Vibrational levels v = 0 to 6 of ¹¹⁵In¹⁹F

The ¹Σ⁺ state of ¹¹⁵In¹⁹F, not rotating, is modelled in cm⁻¹ on the whole line by

H = −2.988 d²/dx² + V, V = 24840y² + 100y³ + 2000y⁴ + 1600y⁵ + 1900y⁶, y = 1 − e⁻ˣ < 1.

Here x = 1.7(r − 1.988) for a bond length r in Å, and the reduced mass 16.303 u gives the kinetic coefficient K = 2.988. V was fitted to CCSD(T)/def2-TZVPP energies from 1.79 to 2.38 Å (rms error 0.4 cm⁻¹ about its unrounded minimum) and made to keep a single well outside that range; the rounded numbers define H.

Enclose the eigenvalues E₀ < … < E₆. Could a single Morse curve have these 7 levels? All claims are about this model, not about experiment.

Bounds, including derived ones and any figure marked "at least", are rounded outwards (lower ones down, upper ones up). Unless stated otherwise, widths and differences come from the printed numbers.

A lower bound on E₆ from a trial function needs one on E₇ first. The Morse curve M = 25200(y + 0.0004)² − 17 lies under V, since V − M ≈ 17 − 20.16y − 360y² + 100y³ + 2000y⁴ + 1600y⁵ + 1900y⁶ is never negative for y ≤ 1 (Sturm's theorem). Its levels, 549.0277(v + ½) − 2.988(v + ½)² − 17, are lower bounds by the min–max principle: E₀ ≥ 256.7, E₁ ≥ 799.8, E₂ ≥ 1336.8, E₃ ≥ 1867.9, E₄ ≥ 2393.1, E₅ ≥ 2912.2, E₆ ≥ 3425.4 and E₇ ≥ 3932.6.

As trial functions take φ_v = exp(−(91.24 − v)x − 91.7e⁻ˣ) L_v^(182.48 − 2v)(183.4e⁻ˣ), with L a Laguerre polynomial. They are the eigenfunctions of a Morse curve close to 25126(y + 0.000436)², and their mean energies ε and variances σ² are rational. Kato's inequalities, ε − σ²/(β − ε) ≤ E_v ≤ ε + σ²/(ε − α) for E_(v−1) ≤ α < ε < β ≤ E_(v+1), pass each level's best bound so far to its neighbour. Going down, the first step is 3433.97138 − 55.5749/(3932.6 − 3433.97138) for E₆. Going up from E₀ ≤ 271.8830, the first step is 811.57194 + 12.078/539.68894 for E₁.

v | ε | σ² | lower | upper
0 | 271.88297 | 5.137 | 271.8734 | 271.8830
1 | 811.57194 | 12.078 | 811.5493 | 811.5944
2 | 1346.11935 | 17.635 | 1346.0860 | 1346.1524
3 | 1875.58071 | 18.801 | 1875.5448 | 1875.6163
4 | 2400.00938 | 18.208 | 2399.9743 | 2400.0442
5 | 2919.45657 | 25.000 | 2919.4079 | 2919.5048
6 | 3433.97138 | 55.5749 | 3433.8599 | 3434.0795

Lehmann's method uses all functions at once: if (H − λ)(H − 3932.6) is negative on a j-dimensional space, at least j levels lie between λ and 3932.6, and as at most 7 lie below that, E_(7−j) > λ. Take exp(−(85.24 + k)x − 91.7e⁻ˣ) for k = 0, …, N − 1, which span φ₀ to φ₆ at N = 7. With Ritz values from above, the widths for some of the levels, in parts per million of the fundamental (539.7 cm⁻¹), are as follows. The first row is the table above, and the others are taken before rounding. Only the first row's time includes optimizing the exponents.

functions | E₀ | E₁ | E₃ | E₄ | E₅ | E₆ | time
one each | 18 | 84 | 130 | 130 | 180 | 410 | 700 ms
N = 7 | <0.001 | 0.010 | 0.82 | 13 | 36 | 180 | 8 ms
N = 11 | <0.001 | <0.001 | <0.001 | 0.0023 | 0.011 | 14 | 10 ms
N = 15 | <0.001 | <0.001 | <0.001 | <0.001 | <0.001 | 0.0011 | 20 ms

For v = 3 and 4, ε is provably below E_v (by up to 0.0019), so the mean alone would have been a false upper bound. The best of these enclosures for ¹¹⁵In¹⁹F, rounded outwards, are:

v | E_v | E_v − 2E_(v−1) + E_(v−2)
0 | [271.87584, 271.87585] | –
1 | [811.56420, 811.56421] | –
2 | [1346.11621, 1346.11622] | [−5.13637, −5.13633]
3 | [1875.58265, 1875.58266] | [−5.08559, −5.08555]
4 | [2400.01106, 2400.01107] | [−5.03805, −5.03801]
5 | [2919.44583, 2919.44584] | [−4.99366, −4.99362]
6 | [3433.92832, 3433.92833] | [−4.95230, −4.95226]

A Morse spectrum has equal second differences, so these levels are not one. Extrapolating it from the lowest three gives 15E₂ − 24E₁ + 10E₀ for v = 6. That lies in [3432.96051, 3432.96100], and is too low by at least 0.96 cm⁻¹.

Gaps and ratios use the printed bounds unless stated. Intermediate decimals and uncertified values are each rounded from full precision.